Limits on short-range order in an alloy on the honeycomb lattice

The infinite honeycomb lattice consists of the integer points (x, y) with x − y not divisible by 3, with metric R² = x² + xy + y². A fraction θ of the sites hold solute atoms (n = 1), and the rest host atoms (n = 0). Each symmetry class of pairs has a mean P = ⟨nᵢnⱼ⟩ and a Warren–Cowley parameter α = (P − θ²)/(θ − θ²).

class | R² | example | pairs per site
1 | 1 | (1,0) to (0,1) | 3/2
2 | 3 | (2,0) to (0,1) | 3

Bound α₂ from both sides, over all arrangements with (θ, α₁) = (1/2, −0.25), (1/4, 0.6), (1/2, −0.5), (1/3, 0.05), (1/3, −0.4) or (2/5, −0.6).

An inequality that holds in every state of a small cluster can be averaged over all the cluster's symmetry images. That makes it a linear constraint on the moments (θ, P₁, P₂) in any configuration, periodic or not. Below, a, b, c, … are the values on a cluster's sites, in order, and brackets give the classes of their pairs. Coexisting domains of periodic structures attain any weighted mean of their moments.

For (1/2, −0.25), P = (1 + α)/4.
Trivially P₁ ≥ 0, so α₁ ≥ −1. Let I be solute atoms only where x − y ≡ 2 mod 3 (2-site cell), with moments (1/2, 0, 1/2). Pure I attains it.
On the pair a (1,0), b (0,1) [in class 1], L₁ = ⟨a(1−b)⟩ = θ − P₁ ≥ 0.
P₁ = θ − L₁ ≤ 1/2, so α₁ ≤ 1. Let II be the pure host, with moments (0, 0, 0). Let III be the pure solute, with moments (1, 1, 1). The mixture (1/2) II + (1/2) III attains it.

Now fix α₁ = −0.25, so that P₁ = 3/16.
On the equilateral triangle a (2,0), b (0,1), c (1,2) [all pairs in class 2], the integer N = a+b+c has ⟨N⟩ = 3θ and ⟨N²⟩ = 3θ + 6P₂, so (N−1)(N−2) ≥ 0 gives L₂ = 1 − 3θ + 3P₂ ≥ 0.
P₂ = (3θ + L₂ − 1)/3 ≥ 1/6, so α₂ ≥ −1/3. Let IV be solute atoms only where x + y ≡ 0 mod 2 (4-site cell), with moments (1/2, 1/6, 1/6). Let V be solute atoms only where x − y ≡ 1, 2 mod 6 (4-site cell), with moments (1/2, 1/3, 1/6). The mixture (7/8) IV + (1/8) V attains it.
On (2,0), (0,1) [in class 2], L₃ = ⟨b(1−a)⟩ = θ − P₂ ≥ 0.
P₂ = θ − L₃ ≤ 1/2, so α₂ ≤ 1. The mixture (3/16) II + (5/8) I + (3/16) III attains it. These bounds on α₂ span 67% of a lone pair's range, −1 to 1.

For (1/4, 0.6), P = (1 + 3α)/16, so P₁ = 7/40.
On (1,0), (2,0), (0,1) [ab, ac in class 1; bc in 2], (b+c−a)(b+c−a−1) ≥ 0 gives L₄ = θ − 2P₁ + P₂ ≥ 0.
P₂ = 2P₁ + L₄ − θ ≥ 1/10, so α₂ ≥ 1/5. The mixture (21/40) II + (9/20) V + (1/40) III attains it.
P₂ = θ − L₃ ≤ 1/4, so α₂ ≤ 1. The mixture (27/40) II + (3/20) I + (7/40) III attains it. These bounds on α₂ span 60% of a lone pair's range, −1/3 to 1. They rule out α₂ = 0.

For (1/2, −0.5), P = (1 + α)/4, so P₁ = 1/8.
On the sites of L₄, (a+b+c−1)(a+b+c−2) ≥ 0 gives L₅ = 1 − 3θ + 2P₁ + P₂ ≥ 0.
P₂ = 3θ + L₅ − 1 − 2P₁ ≥ 1/4, so α₂ ≥ 0. The mixture (1/4) I + (3/4) IV attains it.
P₂ = θ − L₃ ≤ 1/2, so α₂ ≤ 1. The mixture (1/8) II + (3/4) I + (1/8) III attains it. These bounds on α₂ span 50% of a lone pair's range, −1 to 1.

For (1/3, 0.05), P = (1 + 2α)/9, so P₁ = 11/90.
On the centred triangle a (1,−1), b (1,0), c (2,0), d (0,1) [ab, bc, bd in 1; ac, ad, cd in 2], N = a−b+c+d has ⟨N⟩ = 2θ and ⟨N²⟩ = 4θ − 6P₁ + 6P₂, so N(N−1) ≥ 0 gives L₆ = θ − 3P₁ + 3P₂ ≥ 0.
P₂ = (3P₁ + L₆ − θ)/3 ≥ 1/90, so α₂ ≥ −9/20. Let VI be solute atoms only where x + y ≡ 0 mod 3 (6-site √3×√3 cell), with moments (1/3, 1/9, 0). The mixture (1/30) II + (9/10) VI + (1/15) V attains it.
P₂ = θ − L₃ ≤ 1/3, so α₂ ≤ 1. The mixture (41/90) II + (19/45) I + (11/90) III attains it. These bounds on α₂ span 97% of a lone pair's range, −1/2 to 1.

For (1/3, −0.4), P = (1 + 2α)/9, so P₁ = 1/45.
On the sites of L₆, N = a+b+c+d has ⟨N⟩ = 4θ and ⟨N²⟩ = 4θ + 6P₁ + 6P₂, so (N−1)(N−2) ≥ 0 gives L₇ = 1 − 4θ + 3P₁ + 3P₂ ≥ 0.
P₂ = (4θ + L₇ − 1 − 3P₁)/3 ≥ 4/45, so α₂ ≥ −1/10. Let VII be solute atoms only at (0,1), (2,1), with periods (2,2), (−2,4) (8-site 2×2 cell), with moments (1/4, 0, 0). Let VIII be solute atoms only where 2x − 5y ≡ 1, 2, 5, 13, 16, 17 mod 24 (16-site cell), with moments (3/8, 0, 1/6). The mixture (7/15) VII + (2/5) VIII + (2/15) IV attains it.
P₂ = θ − L₃ ≤ 1/3, so α₂ ≤ 1. The mixture (16/45) II + (28/45) I + (1/45) III attains it. These bounds on α₂ span 73% of a lone pair's range, −1/2 to 1.

For (2/5, −0.6), P = (4 + 6α)/25, so P₁ = 2/125.
On a cluster of 13 sites, optimized weights (not listed), checked on all 2¹³ states, give L₈ = 6 − 20θ + 17P₁ + 9P₂ ≥ 0.
P₂ = (20θ + L₈ − 6 − 17P₁)/9 ≥ 24/125, so α₂ ≥ 2/15. Let IX be solute atoms only at (0,−4), (0,−1), (−4,0), (4,0), (8,0), (0,1), (2,1), (5,1), (1,3), (1,5), (0,7), (1,8), with periods (3,3), (−6,9) (30-site cell), with moments (2/5, 0, 2/9). Let X be solute atoms only at (2,−2), (0,−1), (2,0), (7,0), (−1,1), (0,1), (3,1), (5,1), (1,2), (−2,3), (2,3), (0,5), (1,5), (0,7), with periods (4,4), (−4,8) (32-site 4×4 cell), with moments (7/16, 1/24, 11/48). The mixture (72/125) VIII + (1/25) IX + (48/125) X only reaches 37/270.
P₂ = θ − L₃ ≤ 2/5, so α₂ ≤ 1. The mixture (27/125) II + (96/125) I + (2/125) III attains it. These bounds on α₂ span 52% of a lone pair's range, −2/3 to 1. They rule out α₂ = 0.

The searches whose results were kept took 0.8 s.